A particle in a convex hexagon

The vertices are A(0, 0), B(2, 0), C(6, 2), D(5, 3), E(2, 4) and F(0, 2). Bound the lowest eigenvalue λ of the continuum −∇² with hard walls.

Bounds are rounded outwards (lower ones down, upper ones up), and mean energies are rounded up. Gaps and errors come from the printed bounds.

Each side has a linear function d that vanishes on it, and a point's distance from it is d/|∇d|.

side | function | length | value at (2, 2) | length/distance
AB | d₁ = y | 2 | 2 | 1
BC | d₂ = 2y + 2 − x | 2√5 | 4 | 5/2
CD | d₃ = 8 − x − y | √2 | 4 | 1/2
DE | d₄ = 14 − x − 3y | √10 | 6 | 5/3
EF | d₅ = x + 2 − y | 2√2 | 2 | 2
FA | d₆ = x | 2 | 2 | 1

The area is S = 15, the perimeter P = 15.877, and the last column adds up to Q = 8.6667. As 4d₂ + d₄ + 5d₅ = 32, the inradius is R ≤ 32/(4√5 + √10 + 5√2) ≤ 1.669. With j = 2.4048255… the first zero of J₀, the classical inequalities for convex regions give:

name | inequality | bound
Hersch | λ ≥ (π/2R)² | 0.8857
Makai | λ ≥ (πP/4S)² | 0.6910
Faber–Krahn | λ ≥ πj²/S | 1.211
Pólya–Szegő | λ ≤ j²Q/2S | 1.671
Pólya | λ ≤ (πP/2S)² | 2.765

Next, |∇ψ|² = (1/2)(∂xψ − ∂yψ)² + (1/2)(∂xψ + ∂yψ)². The longest chords in these directions are (8/3)×(1, −1) (between E and (14/3, 4/3)) and (7/2)×(1, 1) (between A and (7/2, 7/2)). On a chord t×v, the squared derivative along v costs at least π²/t², so λ ≥ π²(9/128 + 2/49) ≥ 1.096.

Barta's bound is the infimum of −∇²φ/φ for a positive φ. With φ = d₂ d₃^0.2 d₄^0.8 d₅^0.4 d₆^0.7 that ratio is

0.32/d₃² + 1.6/d₄² + 0.48/d₅² + 0.21/d₆² + 0.4/(d₂d₃) + 8/(d₂d₄) + 2.4/(d₂d₅) + 1.4/(d₂d₆) − 1.28/(d₃d₄) + 0.28/(d₃d₆) − 1.28/(d₄d₅) + 1.12/(d₄d₆) − 0.56/(d₅d₆).

Exact Bernstein coefficients on 19 triangles show it to be at least 0.887. At (2.1, 2.2), where d = (2.2, 4.3, 3.7, 5.3, 1.9, 2.1), it is 0.8898. This bound is below Faber–Krahn's.

Crouzeix–Raviart elements prove λ₂ ≥ 2.82, so Temple's bound is mean − variance/(2.82 − mean). The trial states are d₁d₂d₃d₄d₅d₆ times a polynomial. The mean energy and variance below belong to the polynomial that is best for Temple, and Rayleigh's upper bound has its own.

degree | terms | mean | variance | Temple | Rayleigh | gap/Rayleigh | time
0 | 1 | 1.547 | 1.114 | 0.671 | 1.547 | 57% | 7 ms
1 | 3 | 1.513 | 0.909 | 0.817 | 1.507 | 46% | 8 ms
2 | 6 | 1.548 | 0.607 | 1.070 | 1.476 | 28% | 10 ms
4 | 15 | 1.5653 | 0.445 | 1.210 | 1.465 | 17% | 20 ms
6 | 28 | 1.585 | 0.381 | 1.276 | 1.461 | 13% | 30 ms
8 | 45 | 1.5826 | 0.335 | 1.311 | 1.4594 | 10% | 50 ms

Lehmann–Goerisch with 726 quintic finite-element functions gives 1.458268 ≤ λ ≤ 1.458271. Measured from the latter, Temple's error at degree 8 is about 130 times Rayleigh's. At D, with 153.4°, ψ grows as r^1.17, but these polynomials as r².